The ground-state spin of Fe₈ as a doubly bridged double cubane

All 8 sites are Fe³⁺ (s = 5/2). H = Σ J Sᵢ·Sⱼ over 14 bonds (model values, cm⁻¹):
J = 60 on 3–6
J = 40 on 1–3, 2–3, 3–4, 6–7, 6–8, 7–8
J = 20 on 1–2, 1–4, 2–4, 4–5, 5–6, 5–7, 5–8
Without diagonalizing, which total spin from 0 to 20 has the least energy E(S)? M is the total Sᶻ.

Bounds, including those in the coupled state's steps, are rounded outwards (lower ones down, upper ones up). Differences and the percentage come from the printed bounds.

Lieb–Mattis fails on the loop 1–2–3–1, with its 3 antiferromagnetic bonds. A best collinear state turns 3, 5, 7 down and frustrates 1–2, 1–4, 2–4, 5–7, 6–8, for an energy −2750 + 2×750 = −1250 and |M| = 5. Others tie with it at |M| = 0.

S(A) sums the spins on the sites A, and a ⊗ b → c gives the sizes of two spins and of their sum. In a coupled state Sᵢ acts as gᵢS(A) (projection theorem), with g = 1 at first. Joining A to B adds the energy K times the product S(A)·S(B), where K = Σ J gᵢgⱼ over the bonds between them:
  Align S(3,5) to 5: g = 1/2.
  S₁ with S₂, 5/2 ⊗ 5/2 → 2: product (6 − 8.75 − 8.75)/2 = −5.75, K = 20, energy −115; g scales by 1/2 and 1/2.
  S₇ with S₈, 5/2 ⊗ 5/2 → 1: product (2 − 8.75 − 8.75)/2 = −7.75, K = 40, energy −310; g scales by 1/2 and 1/2.
  S(1,2) with S₆, 2 ⊗ 5/2 → 9/2: product (24.75 − 6 − 8.75)/2 = 5, K = 0, energy 0; g scales by (6 + 5)/24.75 = 4/9 and 5/9.
  S(1,2,6) with S(7,8), 9/2 ⊗ 1 → 7/2: product (15.75 − 24.75 − 2)/2 = −5.5, K = 2×40×(1/2)×(5/9) = 200/9, energy −1100/9; g scales by (24.75 − 5.5)/15.75 = 11/9 and −2/9.
  S(1,2,6,7,8) with S₄, 7/2 ⊗ 5/2 → 6: product (42 − 15.75 − 8.75)/2 = 8.75, K = 2×20×(22/81) = 880/81, energy 7700/81; g scales by (15.75 + 8.75)/42 = 7/12 and 5/12.
  S(1,2,4,6,7,8) with S(3,5), 6 ⊗ 5 → 1: product (2 − 42 − 30)/2 = −35, K = 2×40×(77/486)×(1/2) + 40×(5/12)×(1/2) + 20×(5/12)×(1/2) + 60×(385/972)×(1/2) + 20×(385/972)×(1/2) + 2×20×(−7/108)×(1/2) = 16225/486, energy < −1168.46.
So min E ≤ −115 − 310 − 1100/9 + 7700/81 − 1168.46 < −1620.6, with S = 1. A matrix-product state certifies E(0) ≤ −1629.1. Any sector with a lower bound above that is out.

Split H − 129M into solvable pieces, whose minima add up to a lower bound. M′ is a piece's own M:
  34 S₃·S₆ is least at 5/2 ⊗ 5/2 → 0: 34×(−8.75) = −297.5
  20 S₄·S₅ − 49M′ is least at 5/2 ⊗ 5/2 → 2: 20×(−5.75) − 49×2 = −213
  14 S₃·S(1,2) − 49M′ is least at 5/2 ⊗ 5 → 5/2: 14×(−15) − 49×(5/2) = −332.5
  20 S₃·S(4,6) is least at 5/2 ⊗ 5 → 5/2: 20×(−15) = −300
  6 S₃·S(1,2,6) is least at 5/2 ⊗ 15/2 → 5: 6×(−21.25) = −127.5
  10 S(6,7,8)² − 49M′ is least at spin 3/2: 10×3.75 − 49×(3/2) = −36
  10 S(1,2,3,4)² − 80M′ is least at spin 3: 10×12 − 80×3 = −120
  10 S(5,6,7,8)² − 80M′ is least at spin 3: 10×12 − 80×3 = −120
Bonds in several pieces get their full J: 20 + 14 + 6 = 40 on 1–3; 2×20 = 40 on 3–4, 6–7, 7–8; 34 + 20 + 6 = 60 on 3–6. The pieces' fields total 80 + 49 = 129 on every site. Subtract the squares' s(s+1) terms, 962.5. The sum is −297.5 − 213 − 332.5 − 300 − 127.5 − 36 − 120 − 120 − 962.5 = −2509, so at M = S, E(S) ≥ −2509 + 129S. That reaches −1629.1 at S ≈ 6.82, and excludes S ≥ 7.

A moment bound minimizes ⟨H⟩ requiring only ⟨O†O⟩ ≥ 0 for spin polynomials O of a given degree (at degree 3, scalars and vectors on connected sites), and that S² acts as S(S+1) in the moments used. Optimality adds two facts about a sector's lowest state: ⟨[H, Sᵢ·Sⱼ×Sₖ]⟩ = 0, and ⟨[O, [H, O]]⟩ ≥ 0 for O = Σ c Sᵢ·Sⱼ. Certified bounds on E(S) (costs are for S = 0), with a dash where one wasn't run:
S | multiplets | degree 1 (17 moments, <0.1 s) ≥ | degree 2 (201, 0.1 s) ≥ | + optimality (201, 0.2 s) ≥ | + degree 3 (953, 3 s) ≥ | trial ≤
0 | 2666 | −1866.7 | −1637.2 | −1636.5 | −1633.4 | −1629.1
1 | 7700 | −1881.3 | −1643.5 | −1642.2 | −1637.4 | −1625.5
2 | 11,900 | −1881.3 | −1641.6 | −1638.6 | −1629.5 | −1628.9
3 | 14,875 | −1878.7 | −1633.7 | −1628.9 | – | –
4 | 16,429 | −1858.3 | −1607.1 | – | – | –
5 | 16,576 | −1817.8 | −1558.6 | – | – | –
6 | 15,520 | −1757.1 | −1488.9 | – | – | –
The spins not listed are already excluded.

Degree 1 removes none; degree 2 removes S = 4, 5 and 6; optimality removes S = 3; degree 3 removes none. E(0) is enclosed to 4.3 cm⁻¹ (0.26% of 1629.1). The bounds don't decide among S = 0, 1 and 2. The trial energy for S = 2 is 0.2 cm⁻¹ above that for 0, and E(2) is enclosed to 0.6.

Uncertified, symmetrized ⟨Sᵢ·Sⱼ⟩ at S = 0 in the last relaxation (trial state in brackets), for one bond of each symmetry class: −7.08 (−7.75) on 1–2, −2.06 (−1.51) on 1–3, 1.57 (1.19) on 1–4, −6.83 (−6.99) on 3–4, −7.21 (−7.31) on 3–6, −7.91 (−7.82) on 4–5, −6.57 (−6.78) on 5–6, 1.52 (1.15) on 5–7, −2.15 (−1.58) on 6–7, −7.08 (−7.75) on 7–8.